Ising model on the triangular bilayer, with J₁, J₁′, J₃ and Y

The infinite triangular bilayer consists of the integer points (x, y, z) with z = 0 or 1, with metric R² = x² + xy + y² + z². Each site has a spin σ = ±1, and H = Σ J σᵢσⱼ + Σ Y σᵢσⱼσₖσₗ, counting each pair once, with couplings labelled by symmetry class. Y acts on every image of the tetrahedron (0,0,0), (1,0,0), (0,1,0), (0,0,1) (6 per site).

class | R² | example | pairs per site
1 | 1 | (0,0,0) to (1,0,0), Δz = 0 | 3
1′ | 1 | (0,0,0) to (0,0,1), Δz = ±1 | 1/2
3 | 3 | (0,0,0) to (1,1,0) | 3

Bound the ground-state energy per site, E₀, for (J₁, J₁′, J₃, Y) = (3, 2, −1, 1), (3, −3, −1, 1), (4, 1, −1, −1) and (3, −2, −1, −1).

With spatial averages C = ⟨σᵢσⱼ⟩ and U = ⟨σᵢσⱼσₖσₗ⟩, the energy per site is E = 3J₁C₁ + (1/2)J₁′C₁′ + 3J₃C₃ + 6YU. An inequality that holds in every state of a small cluster can be averaged over all the cluster's symmetry images. That makes it a linear constraint on these moments in any configuration, periodic or not. Below, a, b, c, … are the values on a cluster's sites, in order, and brackets give the classes of their pairs. Each step adds a constraint that the last optimum violates, and minimizes E again. The steps were picked from a wider search, with the final certificate known.

For (3, 2, −1, 1), E = 9C₁ + C₁′ − 3C₃ + 6U. Term by term, E ≥ −19 at the moments (C₁, C₁′, C₃, U) = (−1, −1, 1, −1).
On the equilateral triangle a (0,0,0), b (1,0,0), c (0,1,0) [all pairs in class 1], ⟨(a+b+c)²⟩ = 3 + 6C₁ ≥ 1, as the sum is odd, so L₁ = 1 + 3C₁ ≥ 0. It was −2 at the last optimum; now linear programming gives E ≥ −13 at (−1/3, −1, 1, −1).
On the tetrahedron a (0,0,0), b (1,0,0), c (0,1,0), d (0,0,1), add these lines, whose means follow the arrows:
  bc → C₁
  ad → C₁′
  abcd → U
Over 2⁴ states the least sum is −1, so L₂ = 1 + C₁ + C₁′ + U ≥ 0. It was −4/3; now E ≥ −35/3 at (−1/3, 1/3, 1, −1).
On a (0,0,0), b (1,0,0), c (0,1,0), d (0,0,1), e (1,0,1), add:
  de → C₁
  abcd + abce → 2U
Over 2⁵ states the least sum is −1, so L₃ = 1 + C₁ + 2U ≥ 0. It was −4/3; now E ≥ −25/3 at (−1/3, −1/3, 1, −1/3).
The certificate is E + 25/3 = (11/6)L₁ + L₂ + (5/2)L₃ + 3(1 − C₃), in which no term is negative. From above, a search of periodic cells suggests σ = −1 only where x − y − z ≡ 0 mod 3 (6-site cell). Per cell 12 of 18, 2 of 3 and 0 of 18 pairs are antiparallel, which matches the optimum, so E₀ = −25/3.
Relative to the ordering energy (a uniformly random configuration’s energy minus this one’s), 25/3, the gap went 128%, 56%, 40%, 0, and dropping one constraint reopens it to 44% (L₁), 8.0% (L₂) or 40% (L₃). The simpler choice of σ = −1 only where y ≡ 0 mod 2 (4-site cell) has moments (−1/3, 1, −1/3, −1/3), so the certificate's nonzero terms are L₂ = 4/3 and 1 − C₃ = 4/3, and it lies 4/3 + 3·(4/3) = 16/3 above the lower bound.

For (3, −3, −1, 1), E = 9C₁ − (3/2)C₁′ − 3C₃ + 6U. With L₁ to L₃, E ≥ −19/2 at (−1/3, 1, 1, −1/3).
The certificate is E + 19/2 = 2L₁ + 3L₃ + (3/2)(1 − C₁′) + 3(1 − C₃). Take σ = −1 only where x − y ≡ 0 mod 3 (6-site cell). Per cell 12 of 18, 0 of 3 and 0 of 18 pairs are antiparallel, which matches the optimum, so E₀ = −19/2.
Relative to the ordering energy, 19/2, dropping one constraint reopens the gap to 42% (L₁) or 42% (L₃). For general couplings the multipliers are J₁ − Y on L₁, 3Y on L₃, −J₁′/2 on (1 − C₁′) and −3J₃ on (1 − C₃). Varying Y alone, the proof holds for 0 ≤ Y ≤ 3.

For (4, 1, −1, −1), E = 12C₁ + (1/2)C₁′ − 3C₃ − 6U. With L₁ to L₃, E ≥ −27/2 at (−1/3, −1, 1, 1).
On the sites of L₂, add:
  −bc → −C₁
  ad → C₁′
  −abcd → −U
Over 2⁴ states the least sum is −1, so L₄ = 1 − C₁ + C₁′ − U ≥ 0. It was −2/3; now E ≥ −79/6 at (−1/3, −1/3, 1, 1).
On the sites of L₃, add:
  de → C₁
  −(abcd + abce) → −2U
Over 2⁵ states the least sum is −1, so L₅ = 1 + C₁ − 2U ≥ 0. It was −4/3; now E ≥ −19/2 at (−1/3, −1, 1, 1/3).
The certificate is E + 19/2 = 3L₁ + 3L₅ + (1/2)(1 + C₁′) + 3(1 − C₃). Take σ = −1 only at (0,0,0), (1,0,1), (0,1,1), with periods (1,1,0), (−1,2,0) (6-site cell). Per cell 12 of 18, 3 of 3 and 0 of 18 pairs are antiparallel, which matches the optimum, so E₀ = −19/2.
Relative to the ordering energy, 19/2, the gap went 42%, 39%, 0, and dropping one constraint reopens it to 58% (L₁) or 39% (L₅). As U = 1/3 + (1/6)L₁ − (1/2)L₅, any configuration within ε of E₀ has 1/3 − (1/6)ε ≤ U ≤ 1/3 + (1/18)ε.

For (3, −2, −1, −1), E = 9C₁ − C₁′ − 3C₃ − 6U. With L₁ to L₅, E ≥ −9 at (−1/3, 1, 1, 1/3).
On the sites of L₂, add:
  bc → C₁
  −ad → −C₁′
  −abcd → −U
Over 2⁴ states the least sum is −1, so L₆ = 1 + C₁ − C₁′ − U ≥ 0. It was −2/3; now E ≥ −25/3 at (−1/3, 1/3, 1, 1/3).
The certificate is E + 25/3 = (11/6)L₁ + (5/2)L₅ + L₆ + 3(1 − C₃). Take σ = −1 only at (0,0,0), (1,0,0), (0,0,1), with periods (1,1,0), (−1,2,0) (6-site cell). Per cell 12 of 18, 1 of 3 and 0 of 18 pairs are antiparallel, which matches the optimum, so E₀ = −25/3.
Relative to the ordering energy, 25/3, the gap went 8.0%, 0, and dropping one constraint reopens it to 44% (L₁), 40% (L₅) or 8.0% (L₆). For general couplings the multipliers are (12J₁ + J₁′ + 12Y)/12 on L₁, (J₁′ − 12Y)/4 on L₅, −J₁′/2 on L₆ and −3J₃ on (1 − C₃). Varying J₁′ alone, the proof holds for −12 ≤ J₁′ ≤ 0. Below −12 the structure is beaten by σ = −1 only where x − y ≡ 0 mod 3 (6-site cell), with moments (−1/3, 1, 1, −1/3). Above 0 it is beaten by σ = −1 only at (0,0,0), (1,0,1), (0,1,1), with periods (1,1,0), (−1,2,0) (6-site cell), with moments (−1/3, −1, 1, 1/3).

The searches whose results were kept took 1 s.